Weighted clusters for the SU(3) Heisenberg model on a bond-depleted honeycomb lattice, J = (1, 0.5, 0.4, 0.3)

SU(3) spins, each with three colours, sit on an infinite honeycomb lattice with 2/9 of its bonds removed. Its 2D cell has six sites (A1, A2, B1, B2, C1, C2), and A2(−1,0) is A2 shifted by (−1,0) cells. Each cell's seven bonds form four symmetry classes:
class 1, J₁ = 1: B1–C2, B2–C1 (making dimers)
class 2, J₂ = 0.5: A1–A2, A1–A2(−1,0) (making chains)
class 3, J₃ = 0.4: A1–C2, A2–C1(0,1) (making dimers)
class 4, J₄ = 0.3: B1–B2 (making dimers)
H = Σ J Pᵢⱼ counts each bond once. Pᵢⱼ swaps two sites' colours. Bound the ground-state energy per site, e.

Bounds are rounded outwards (lower ones down, upper ones up). Unless stated otherwise, gaps and percentages come from the printed numbers.

Let p₁, p₂, p₃, p₄ be the means of ⟨P⟩ over each class. Then e = (1/3)p₁ + (1/6)p₂ + (2/15)p₃ + 0.05 p₄. The contents of Young diagrams with at most three rows show p₁ ≥ −1 on a bond, p₃ ≥ −1 on a bond, p₄ ≥ −1 on a bond and 2p₂ + p₃ ≥ −2 on a three-arm star (A1, A2, C2, A2(−1,0)). Multiplying by 1/3, 0.05, 0.05 and 1/12 and summing gives e ≥ −0.6000.

Any state bounds e from above. These repeat a unit along the given cell vectors, perhaps with commuting or disjoint gates on top, so that interval arithmetic can evaluate them on the infinite lattice.
optimized unit | repeated by | e ≤
six unentangled spins | (1,0) (0,1) | 10⁻⁶
two 6-site clusters | (1,0) (1,−2) | −0.4319
three 6-site clusters joined by six 3-site gates | (1,0) (1,−3) | −0.4483

For Anderson's cluster bound, spread one cell's total couplings, 2 for p₁, 1 for p₂, 0.8 for p₃ and 0.3 for p₄, over the matching terms in a cluster, to make an operator W. Averaged over its symmetry copies, ⟨W⟩ = 6e in the ground state, so e ≥ λ/6 for its lowest eigenvalue λ. The weights can be tuned, and other terms added with weights that cancel over equivalent places, since neither changes that average. These are four of 28 clusters tried with tuned weights, each the best trade-off of bound and simplicity in its size range, except II, picked as a weaker contrast:
I, B1 with its two neighbours and four further sites: B1, C2, B2, A1, C1, A2, A2(−1,0)
II, a class-4 bond with its two neighbours and four further sites: B1, B2, C1, C2, A1, A2(0,−1), A2, A1(1,−1)
III, B1 with its two neighbours and six further sites: B1, C2, B2, A1, C1, A2, A2(0,−1), A2(−1,0), A1(1,0)
IV, B1 with its two neighbours and eight further sites: B1, C2, B2, A1, C1, A2, A2(0,−1), A2(−1,0), A1(1,0), C1(0,1), A1(−1,0)

The table has certified lower bounds on e, with the number of free weights in brackets. The gap is from a row's best bound to the best trial state's energy, relative to 0.6761, that state's depth below the infinite-temperature energy 41/180.
cluster | sites | bonds by class | equal weights | tuned weights | added pair terms | added three-site terms | gap | seconds
I | 7 | 2+2+1+1 | −0.5071 | −0.5047 (2) | −0.5023 (3) | −0.5022 (5) | 8.0% | 0.4
II | 8 | 2+2+2+1 | −0.5406 | none free | none free | none free | 14% | 0.1
III | 9 | 2+3+2+1 | −0.5285 | −0.4945 (4) | −0.4900 (9) | −0.4890 (20) | 6.0% | 2
IV | 11 | 2+4+3+1 | −0.5396 | −0.4923 (6) | −0.4856 (17) | not run | 5.5% | 7
On IV, tuned weights close 52% of the gap from −0.5396 and added pair terms 7.3%. The 7 sites of I beat the 8 of II by 0.0384.

Number the sites of III from 1 to 9. Each row's terms share its weight evenly.
for | terms | equal weight | mean in a ground state of that W | tuned weight
p₁ | 1–2 | 1 | −0.965 | 1.39
p₁ | 3–5 | 1 | −0.976 | 0.61
p₂ | 4–6 | 1/3 | −0.419 | 0.5
p₂ | 4–8 | 1/3 | −0.628 | 0.4
p₂ | 6–9 | 1/3 | −0.921 | 0.1
p₃ | 2–4 | 0.4 | −0.469 | 0.75
p₃ | 5–7 | 0.4 | −0.974 | 0.05
p₄ | 1–3 | 0.3 | 0.012 | 0.3
Equal weights let p₂ be −0.921 on 6–9 but −0.419 on the equivalent 4–6. Tuning gives these two terms the weights 0.10 and 0.50, and both means become −0.596 in a mixture of the tuned W's lowest states. For the Young diagrams [3,3,3], [4,3,2], [5,2,2], [4,4,1], [5,3,1], W's lowest levels are −2.9672, −2.9670, −2.9146, −2.8127, −2.8074, and no other sector goes below the least of them. With these rounded weights, interval Cholesky factorization proves W ≥ −2.9673, so e ≥ −0.4946. The table's −0.4945 comes from a separate certificate, with the weights tuned to seven decimals.

That optimum still tells apart operators that the lattice makes equivalent. Added terms equalize the sets (a) and (b) in turn, each the best of up to four tried, using two of the five further free weights.
set | added terms | mean just before its turn | weight
(a) | P on 4–9 | 0.310 | 0.07
(a) | P on 6–8 | −0.230 | −0.07
(b) | P on 1–5 | 0.134 | 0.07
(b) | P on 2–3 | 0.066 | −0.07
The eight earlier weights are now 1.66, 0.34, 0.49, 0.5, 0.01, 0.73, 0.07, 0.3. With this rounding, W ≥ −2.9409, so e ≥ −0.4902, a gain of 0.0044. With unrounded weights, the two steps bring 91% and 9% of the gain. The table's −0.4900 comes from a separate certificate, with all nine free weights tuned to seven decimals.

The best lower bound is the table's entry for IV with added pair terms, whose certificate isn't printed. So −0.4856 ≤ e ≤ −0.4483, which is 0.4483 to 0.4856 below the unentangled state's 0.
uncertified mean | optimum of cluster IV | best trial state | difference × coefficient in e
p₁ | −0.9518 | −0.9660 | −0.0047
p₂ | −0.5158 | −0.2421 | 0.0456
p₃ | −0.5265 | −0.6729 | −0.0195
p₄ | −0.2418 | 0.0737 | 0.0158
The last column adds up to 0.0372, which differs from cluster IV's gap of 0.0373 owing to rounding.

Retuning cluster III, without added terms, at other values of J₂ gives these bounds, beside its uncertified means:
J₂ | e ≥ | p₁ | p₂ | p₃ | p₄
−0.1 | −0.4715 | −0.98 | 0.55 | −0.96 | 0.04
0.1 | −0.4499 | −0.98 | 0.07 | −0.96 | 0.03
0.3 | −0.4590 | −0.96 | −0.44 | −0.66 | −0.17
0.7 | −0.5366 | −0.95 | −0.66 | −0.40 | −0.29
0.9 | −0.5819 | −0.95 | −0.70 | −0.31 | −0.31
1.3 | −0.6780 | −0.95 | −0.74 | −0.19 | −0.32
Used as a trial state at another J₂, the original ground state has energy e + ((1/3)p₂)(J₂ − 0.5), which can't be below that row's bound. Since e ≤ −0.4483, J₂ = 1.3 gives p₂ ≥ (−0.6780 + 0.4483)/(4/15) ≥ −0.862 and J₂ = 0.1 gives p₂ ≤ (−0.4499 + 0.4483)/(−2/15) ≤ 0.012.